Delsarte–Yudin and Cohn–Woo three-point bounds for 22 particles on the sphere S¹² with the inverse-cube repulsion 1/r³

N = 22 classical particles lie on the unit sphere in ℝ¹³, and r is the chord between two. The energy E sums 1/r³ over all 231 pairs, and E₀ is its minimum.

Bounds are rounded outwards (lower ones down, upper ones up). The percentages that pairs and triples leave or close come from the printed bounds.

With t = x·y = 1 − r²/2, a pair has f(t) = 1/(2 − 2t)^(3/2). The zonal polynomials of S¹² are P₁ = t, P₂ = (13t² − 1)/12, P₃ = (5t³ − t)/4, P₄ = (85t⁴ − 30t² + 1)/56, … By the addition theorem, each structure factor S_k = 1 + (1/11) Σ_pairs P_k(t) is a sum of squares. For h = Σ c_k P_k,
E = 242 c₀ − 11 h(1) + Σ_pairs (f − h) + 11 Σ_(k≥1) c_k S_k,
so E₀ ≥ 242 c₀ − 11 h(1) if h ≤ f and c₁, c₂, … ≥ 0.

Where should h touch f? The uniform moments are ⟨t^j⟩ = 0, 1/13, 0, … If S₁ to S_m vanished, a particle's 21 partners would have Σ t^j = 22⟨t^j⟩ − 1 = −1, 9/13, −1, … up to j = m. Rule m, the Gauss or Radau quadrature for these sums, puts w partners at each root t of a polynomial. As f's derivatives are nonnegative, its Hermite interpolant there is an h ≤ f. Each has c_k ≥ 0, and proves E₀ ≥ 11 Σ w f. The last column is the rule's own 1 + Σ w P_(m+1)(t), which no real configuration can make negative. All entries are calculated from the unrounded t and w.
m | polynomial | t (w) | f(t) | lower bound | S_(m+1)
1 | 21t + 1 | −1/21 (21) | 0.3297 | 76.16 | −0.70
2 | (t + 1)(65t + 1) | −1 (0.69), −0.015 (20.31) | 0.1250, 0.3455 | 78.153 | 0.39
At m = 3, 26t² + 39t + 1 has a root outside (−1, 1). Rule 2 has S₄ = 2.0, S₅ = 0.28, S₆ = 1.6, S₇ = 0.32, S₈ = 1.7, and nothing negative up to k = 14, so by duality those degrees add nothing.

For an explicit h of degree 2, round the nodes to −1, 0, 0 (doubled where h is tangent). Calculated unrounded and shown to 5 decimals, f's divided differences are
order 0: 0.125, 0.35355, 0.35355
order 1: 0.22855, 0.53033
order 2: 0.30178
h = 0.125 + 0.22855(t + 1) + 0.30178(t + 1)t
= 0.35355 + 0.53033t + 0.30178t²
= 0.37677 + 0.53033 P₁ + 0.27856 P₂.
Here f − h = (t + 1)t² f⁽³⁾(ξ)/6 ≥ 0, h(1) = 1.18566 and E₀ ≥ 78.13.

Could real particles follow rule 2? Call its shells A, B. The polynomials ℓ_a = Σ ℓ_ak P_k that are 1 on shell a and 0 on the others are −0.0156 − 1.0156 P₁, 1.0156 + 1.0156 P₁. Sums of their products would be uniform averages, so a pair in shell c, at t, would carry 22 Σ ℓ_ak ℓ_bk P_k(t)/n_k − ℓ_a(1)δ_bc − ℓ_b(1)δ_ac triangles with the other sides a and b, where n_k = 1, 13 counts harmonics. The table uses the unrounded t and ℓ.
ab on c | Gram determinant | count
AA on A | −4 | 0.322
AB on A | −1.031 | −0.635
BB on A | −0.001 | 20.947
AA on B | −1.031 | −0.021
AB on B | −0.001 | 0.709
BB on B | 0.999 | 18.604
The count is negative for AB on A and AA on B. The count is positive, although a negative determinant forbids the triangle, for AA on A, BB on A and AB on B.

For three distinct particles x, y, z let u = x·y, v = x·z, p = y·z − uv and q = (1 − u²)(1 − v²). The zonal polynomials of the azimuths about x become Q₀ = 1, Q₁ = p, Q₂ = (12p² − q)/11, Q₃ = (14p³ − 3pq)/11, Q₄ = (224p⁴ − 84p²q + 3q²)/143, Q₅ = (288p⁵ − 160p³q + 15pq²)/143, … Averaged over triples, M_k[i, j] = 20⟨u^i v^j Q_k⟩ + ⟨u^(i+j) (1 − u²)^k⟩ is positive semidefinite, by the same addition theorem, and the Gram determinant requires q ≥ p². A semidefinite program adds this up to total degree D, and interval arithmetic verifies its bound.
D | moments | nearest shells t (w) with w > 0.06, uncertified | lower bound | seconds
4 | 10 | −1 (0.7), −0.14 (0.7), −0.01 (19.6) | 78.220 | 0.1
6 | 22 | −0.96 (0.8), −0.05 (5.6), −4×10⁻⁵ (14.6) | 78.305 | 0.4
8 | 40 | −1 (0.1), −0.95 (0.6), −0.39 (0.3), −0.01 (19.9) | 78.407 | 0.6
10 | 66 | −1 (0.7), −0.21 (1.7), 0 (18.7) | 78.423 | 2.0
12 | 101 | −1 (0.7), −0.21 (1.7), 0 (18.7) | no gain | 1.4
14 | 146 | −1 (0.7), −0.21 (1.7), 0 (18.7) | no gain | 4.3

The best of 1000 numerical descents has, numerically, 2 kinds of site (16 + 6). Its pairs lie at t = −1 (×8), −1/5 (×15), 0 (×208), where f = 0.1250, 0.2690, 0.3536. Its verified energy gives 78.423 ≤ E₀ ≤ 78.574. Random positions average 98.58, so the correlation energy (the amount that the upper bound saves) is 20.01. Pairs alone leave 2.1% of the correlation energy. Triples close 15.9% of that at D = 4, 36.1% at D = 6, 60.3% at D = 8, 64.1% at D = 10, 64.1% at D = 12 and 64.1% at D = 14, leaving 0.75%.

At D = 8 the gain over pairs (uncertified) falls to 15% without M₁ and 14% without M₂. It stays above 95% without any one of q ≥ p², M₀, M₃ and M₄. At D = 10, S₁ to S₄ are 0, 0.034, 0.42, 2.0 in the relaxed optimum (where 0 means under 10⁻⁴) and 0, 0.097, 0.33, 2.1 in the trial. On the trial, the certificate's slack comes from M₂ (over 99%) and smaller terms (under 1%). No pair's slack can exceed the gap, so interval bounds on it show that a ground state has every r ≥ 0.64.